A one-dimensional cluster A₂B₂C with contact forces

The real line holds two bosons A of mass 1, two bosons B of mass 1 and a fixed centre C. H = Σpᵢ²/2mᵢ + Σgᵢⱼδ(xᵢ − xⱼ) over ten pairs (ħ = 1), where g(AA) = −2, g(AB) = −4, g(AC) = −1, g(BB) = −3 and g(BC) = −3. Is A₂B₂C stable, and where is the bottom E of its spectrum?

Decimal bounds, including those on the margin of stability, are rounded outwards (lower ones down, upper ones up). Percentages come from the printed bounds.

A pair of reduced mass μ has the cusp exp(−κ|x|), with κ = −μg: κ(AA) = 2 × 1/2 = 1, κ(AB) = 4 × 1/2 = 2, κ(AC) = 1 × 1 = 1, κ(BB) = 3 × 1/2 = 3/2 and κ(BC) = 3 × 1 = 3. So A₂ is bound at −½ × 1 × 2 = −1, AB is bound at −½ × 2 × 4 = −4, AC is bound at −½ × 1 × 1 = −1/2, B₂ is bound at −½ × 3/2 × 3 = −9/4 and BC is bound at −½ × 3 × 3 = −9/2.

Share each particle's kinetic energy equally among its attractive pairs (four for A, four for B), which then have reduced masses μ(AA) = 2, μ(AB) = 2, μ(AC) = 4, μ(BB) = 2 and μ(BC) = 4. That gives E ≥ −Σμg²/2 = −117.

Barta: E is at least the least Hψ/ψ of any positive ψ. The product ψ of the ten cusps cancels every δ, and decays in each gap at the rate a = Σκ of the pairs spanning it. With vᵢ = −∂ᵢ ln ψ/mᵢ, the 16 orderings up to reflection have
ordering | a | v | Hψ/ψ = −Σ½mv² | probability, rounded to sum to 1
AABBC | 6, 10, 21/2, 8 | −6, −4, −1/2, 5/2, 0 | −117/4 | 0.0834
AABCB | 6, 10, 21/2, 17/2 | −6, −4, −1/2, 0, 17/2 | −249/4 | 0.0785
AACBB | 6, 10, 14, 17/2 | −6, −4, 0, 11/2, 17/2 | −309/4 | 0.0589
ABABC | 6, 21/2, 21/2, 8 | −6, −9/2, 0, 5/2, 0 | −125/4 | 0.0794
ABACB | 6, 21/2, 21/2, 17/2 | −6, −9/2, 0, 0, 17/2 | −257/4 | 0.0747
ABBAC | 6, 21/2, 12, 8 | −6, −9/2, −3/2, 4, 0 | −149/4 | 0.0695
ABBCA | 6, 21/2, 12, 6 | −6, −9/2, −3/2, 0, 6 | −189/4 | 0.0926
ABCAB | 6, 21/2, 21/2, 17/2 | −6, −9/2, 0, 2, 17/2 | −265/4 | 0.0747
ABCBA | 6, 21/2, 21/2, 6 | −6, −9/2, 0, 9/2, 6 | −225/4 | 0.0529
ACABB | 6, 12, 14, 17/2 | −6, 0, −2, 11/2, 17/2 | −285/4 | 0.0490
ACBAB | 6, 12, 21/2, 17/2 | −6, 0, 3/2, 2, 17/2 | −229/4 | 0.0654
BAABC | 17/2, 21/2, 21/2, 8 | −17/2, −2, 0, 5/2, 0 | −165/4 | 0.0560
BAACB | 17/2, 21/2, 21/2, 17/2 | −17/2, −2, 0, 0, 17/2 | −297/4 | 0.0528
BABAC | 17/2, 21/2, 12, 8 | −17/2, −2, −3/2, 4, 0 | −189/4 | 0.0490
BACAB | 17/2, 21/2, 21/2, 17/2 | −17/2, −2, 0, 2, 17/2 | −305/4 | 0.0264
BBAAC | 17/2, 14, 12, 8 | −17/2, −11/2, 2, 4, 0 | −245/4 | 0.0368
The least value, in AACBB, proves E ≥ −309/4 = −77.2500. The probabilities go as 1/Πa, halved for ABCBA and BACAB with no separate mirror image, and averaging with their unrounded values gives E ≤ −54.0919.

The v need not be a gradient. Squaring ∂ᵢ + mᵢvᵢ proves E ≥ −max Σ½mv² whenever the separation speeds of two neighbours, before and after their exchange, add up to at least −2g: 4 for AA, 8 for AB, 2 for AC, 6 for BB and 6 for BC. The centre C keeps v = 0. The optimum rounds to this, with v reversed and negated in mirror images.
ordering | v | Σ½mv²
AABBC | −8.31, −6.31, −2.46, 0.54, 0 | 57.6077
AABCB | −6.83, −4.83, −1.59, 0, 6.54 | 57.63875
AACBB | −5.4, −3.4, 0, 4.41, 7.41 | 57.5381
ABABC | −8.64, −6.06, −1.91, 0.48, 0 | 57.62585
ABACB | −7.07, −4.82, −0.06, 0, 6.48 | 57.60565
ABBAC | −8.32, −5.46, −2.46, 3.15, 0 | 57.50405
ABBCA | −7.73, −5, −2, 0, 5.15 | 57.6377
ABCAB | −6.21, −4.07, 0, 1.94, 7.5 | 57.5713
ABCBA | −6.44, −4, 0, 4, 6.44 | 57.4736
ACABB | −4.55, 0, −1.4, 5.13, 8.13 | 57.53815
ACBAB | −5, 0, 1.93, 3.4, 8.67 | 57.7269
BAABC | −9.62, −4.2, −2.2, 0.49, 0 | 57.63225
BAACB | −8.18, −2.43, −0.43, 0, 6.49 | 57.56115
BABAC | −9.19, −4.05, −2.31, 3, 0 | 57.59735
BACAB | −7.43, −1.57, 0, 1.57, 7.43 | 57.6698
BBAAC | −8.71, −5.71, 0.55, 2.55, 0 | 57.6366
In ABCAB, for instance, AB has 2.14 + 5.86 = 8 with BACAB, BC has 4.07 + 1.93 = 6 with ACBAB, CA has 1.94 + 0.06 = 2 with ABACB and AB has 5.56 + 2.44 = 8 with ABCBA. Hence E ≥ −57.7269.

For an upper bound, let the rate in a gap depend freely on the two groups that it separates: a = 6.4 for A–AB₂C, 7.9 for B–A₂BC, 11 for C–A₂B₂, 10.7 for A₂–B₂C, 10.9 for AB–ABC, 13.1 for AC–AB₂, 13.3 for B₂–A₂C and 12 for BC–A₂B.
ordering | probability, rounded to sum to 1 | v | Σ½mv² | contacts Σga
AABBC | 0.0588 | −6.4, −4.3, −1.3, 1, 0 | 31.07 | −12.8 − 42.8 − 36 − 33 = −124.6
AABCB | 0.0819 | −6.4, −4.3, −1.3, 0, 7.9 | 61.78 | −12.8 − 42.8 − 36 − 23.7 = −115.3
AACBB | 0.0739 | −6.4, −4.3, 0, 5.4, 7.9 | 75.51 | −12.8 − 10.7 − 39.9 − 23.7 = −87.1
ABABC | 0.0578 | −6.4, −4.5, −1.1, 1, 0 | 31.71 | −25.6 − 43.6 − 48 − 33 = −150.2
ABACB | 0.0804 | −6.4, −4.5, −1.1, 0, 7.9 | 62.42 | −25.6 − 43.6 − 12 − 23.7 = −104.9
ABBAC | 0.0529 | −6.4, −4.5, −2.2, 2.1, 0 | 35.23 | −25.6 − 32.7 − 52.4 − 11 = −121.7
ABBCA | 0.0910 | −6.4, −4.5, −2.2, 0, 6.4 | 53.51 | −25.6 − 32.7 − 39.3 − 6.4 = −104
ABCAB | 0.0886 | −6.4, −4.5, 0, 3, 7.9 | 66.31 | −25.6 − 32.7 − 10.9 − 31.6 = −100.8
ABCBA | 0.0547 | −6.4, −4.5, 0, 4.5, 6.4 | 61.21 | −25.6 − 32.7 − 32.7 − 25.6 = −116.6
ACABB | 0.0604 | −6.4, 0, −0.2, 5.4, 7.9 | 66.29 | −6.4 − 13.1 − 53.2 − 23.7 = −96.4
ACBAB | 0.0737 | −6.4, 0, 2.2, 3, 7.9 | 58.61 | −6.4 − 39.3 − 43.6 − 31.6 = −120.9
BAABC | 0.0468 | −7.9, −3, −1.1, 1, 0 | 36.81 | −31.6 − 21.8 − 48 − 33 = −134.4
BAACB | 0.0652 | −7.9, −3, −1.1, 0, 7.9 | 67.52 | −31.6 − 21.8 − 12 − 23.7 = −89.1
BABAC | 0.0429 | −7.9, −3, −2.2, 2.1, 0 | 40.33 | −31.6 − 43.6 − 52.4 − 11 = −138.6
BACAB | 0.0359 | −7.9, −3, 0, 3, 7.9 | 71.41 | −31.6 − 10.9 − 10.9 − 31.6 = −85
BBAAC | 0.0351 | −7.9, −5.4, 0.2, 2.1, 0 | 48.01 | −23.7 − 53.2 − 26.2 − 11 = −114.1
The unrounded entries give E ≤ −55.6687, and sums of 3, 8 and 24 such functions, with identical particles told apart and then symmetrized, give −55.9730, −56.4191 and −56.6004 (2.4 s).

Against E ≤ −56.6004, relative gaps are 107% for shared kinetic energy, 36% for Barta and 1.8% for the unrounded v, whose bound is −57.5958 (30 ms). Uncertified, the optimum's multipliers (and the trial state) give probability 0.109 (0.098) to ABCAB, 0.090 (0.092) to ABBCA and 0.087 (0.088) to AABCB, the trial state's three likeliest orderings, while ⟨δ⟩ is 3.03 (3.06) for AA, 3.67 (3.61) for AB, 3.89 (3.95) for AC, 3.78 (3.70) for BB and 5.20 (5.04) for BC.

The same bound on the fragments gives thresholds of at least −32.9941 for A + AB₂C, at least −31.0189 for C + A₂B₂, at least −23.3550 for B + A₂BC, at least −16.2100 for A₂ + B₂C, at least −15.9912 for BC + A₂B, at least −15.8033 for AB + ABC, at least −14.0414 for AC + AB₂ and at least −5.0278 for B₂ + A₂C. So A₂B₂C is stable, by at least 23.6063, or about 42% of |E|.